Moment hierarchy for a compass-type model on the ruby lattice, K = (−1, −1, −1)

Spins 1/2 with Pauli matrices σ = (X, Y, Z) sit on the infinite ruby lattice (3.4.6.4). Its 2D cell has six sites (A1 to A6), and A4(1,0) is A4 shifted by (1,0) cells. Each cell's twelve bonds form three symmetry classes:
class 1, K₁ = −1: x-bonds A1–A2, A1–A6, A2–A6, A3–A4, A3–A5, A4–A5 (making triangles)
class 2, K₂ = −1: y-bonds A1–A3, A2–A4(1,0), A5–A6(0,−1) (making dimers)
class 3, K₃ = −1: x-bonds A1–A4(0,1), A2–A5, A3–A6(−1,0) (making dimers)
H = Σ K σᵞᵢσᵞⱼ counts each bond once. Here γ is the bond's own axis. Bound the ground-state energy per site, e.

Bounds and proved ranges are rounded outwards (lower ends down, upper ends up), and a tiny safety margin can shift even round values. Gaps and percentages come from the printed numbers.

Let k₁, k₂, k₃ be the means of ⟨σᵞσᵞ⟩ over each class. Then e = −k₁ − 0.5 k₂ − 0.5 k₃. Squares give a first bound. Products are symmetrized, so that anticommuting strings cancel, and a string outside H is bounded by ±1.
Call A1 site 0 and A2, A6, A3, A4(0,1) sites 1 to 4, with T₁ = X₀X₁+X₀X₂, T₂ = Y₀Y₃ and T₃ = X₀X₄. For V = −2.9 + T₁ + 0.8 T₂ + 0.8 T₃,
  0 ≤ V² = 8.41 − 5.8 T₁ − 4.64 T₂ − 4.64 T₃ + T₁² + 1.6 T₁T₂ + 1.6 T₁T₃ + 0.64 T₂² + 1.28 T₂T₃ + 0.64 T₃².
On average T₁ = 2k₁, T₂ = k₂, T₃ = k₃, T₁² = 2 + 2k₁, T₁T₂ = 0, T₁T₃ ≤ 2, T₂² = 1, T₂T₃ = 0 and T₃² = 1, so −9.6 k₁ − 4.64 k₂ − 4.64 k₃ ≥ −14.89.
Multiplying by 5/48 gives e ≥ −1.55105 + R, with the remainder R = −0.01667 k₂ − 0.01667 k₃ (rounded away from zero). Since k₂ ≤ 1 and k₃ ≤ 1, R ≥ −0.03334. So e ≥ −1.5844.

Any state bounds e from above. These repeat a unit along the given cell vectors, perhaps with commuting or disjoint gates on top, so that interval arithmetic can evaluate them on the infinite lattice.
optimized unit | repeated by | e ≤
six unentangled spins | (1,0) (0,1) | −1.5 + 10⁻⁶
six spins with 12 commuting gates exp(−iθSᶻSᶻ), one a bond, in local axes | (1,0) (0,1) | −1.5416
one 15-site and one 9-site cluster | (2,−2) (1,1) | −1.5207
one 12-site cluster joined by four 3-site gates | (1,0) (1,−2) | −1.5416

The matrix ⟨P†Q⟩ over any list of operators is positive semidefinite in every state. A ground state averaged over symmetries keeps its energy, so entries can be equated under translations and 6 point operations, and many vanish or coincide by spin symmetries and time reversal. Optimizing over the remaining entries, or moments, is a semidefinite program, whose dual certificate is verified in interval arithmetic. The list is centred on A1, with 1 included, and reach is the sum of an operator's sites' distances from the centre, in bonds. For example, with A1, A2, A3, A4(0,1) as sites 0 to 3, the matrix's real part includes
P \ Q | X₀ | X₁ | X₃ | iZ₀Y₂
X₀ | 1 | k₁ | k₃ | k₂
X₁ | k₁ | 1 | ⟨X₁X₃⟩ | 0
X₃ | k₃ | ⟨X₁X₃⟩ | 1 | 0
iZ₀Y₂ | k₂ | 0 | 0 | 1

rung | operators added (how many) | moments | e ≥ | relative gap to −1.5416 | uncertified k₁, k₂, k₃ | seconds
1 | X, Y, Z to reach 1 (15); H's own bond strings to reach 1 (4) | 9 | −1.5675 | 1.7% | 0.95, 0.27, 0.96 | <0.1
2 | X, Y, Z to reach 5 (183); H's own bond strings to reach 6 (38) | 244 | −1.5675 | 1.7% | 0.95, 0.27, 0.96 | <0.1
3 | other Pauli strings on bonds to reach 6 (304) | 441 | −1.5453 | 0.24% | 0.97, 0.18, 0.97 | 0.2
4 | products of spins two steps apart to reach 3 (171) | 825 | −1.5443 | 0.18% | 0.97, 0.18, 0.97 | 0.5
5 | three-spin products to reach 2 (162) | 1284 | −1.5421 | 0.032% | 0.97, 0.17, 0.97 | 0.9
6 | H's own bond strings to reach 10 (104); other Pauli strings on bonds to reach 12 (1184); products of spins two steps apart to reach 5 (468); three-spin products to reach 7 (1728) | 6936 | −1.5419 | 0.019% | 0.97, 0.17, 0.97 | 57
Three-spin products live on connected triples.

Starting from rung 5's −1.5421, each group of operators is either dropped or extended by one shell, and the extensions' gains were used to choose rung 6:
operators | e ≥ if dropped | next reach (how many) | moments | e ≥ if extended
X, Y, Z | −1.5421 | 6 (255) | 1604 | −1.5421
H's own bond strings | −1.5424 | 7 (62) | 1524 | −1.5420
other Pauli strings on bonds | −1.5421 | 7 (496) | 1462 | −1.5420
products of spins two steps apart | −1.5421 | 4 (378) | 1669 | −1.5421
three-spin products | −1.5443 | 3 (432) | 1473 | −1.5420

Rung 6 raises the −1.5844 worked out above to −1.5419, with a separate certificate that isn't printed. So −1.5419 ≤ e ≤ −1.5416. Diagonalizing 12 sites with periods (1,0) (1,−2) gives an uncertified −1.5418. Minimizing and maximizing a mean under rung 5 and e ≤ −1.5416 bounds it too.
symmetry-averaged mean | rung 6, uncertified | best trial state | proved range
k₁ | 0.972 | 0.972 | 0.965 to 0.978
k₂ | 0.168 | 0.167 | 0.151 to 0.189
k₃ | 0.972 | 0.972 | 0.964 to 0.978

At other values of K₂, rung 5 and a state with commuting gates, its repeating unit and angles chosen afresh for each row, give these bounds, beside the rung's uncertified means:
K₂ | e ≥ | e ≤ | relative gap | k₁ | k₂ | k₃
−1.75 | −1.6314 | −1.6276 | 0.23% | 0.91 | 0.31 | 0.91
−1.5 | −1.5958 | −1.5937 | 0.13% | 0.93 | 0.26 | 0.93
−1.25 | −1.5661 | −1.5651 | 0.064% | 0.95 | 0.21 | 0.95
−0.75 | −1.5236 | −1.5234 | 0.013% | 0.98 | 0.13 | 0.98
−0.5 | −1.5105 | −1.5104 | 0.0066% | 0.99 | 0.08 | 0.99
0 | −1.5001 | −1.4999 | 0.013% | 1.00 | 0.00 | 1.00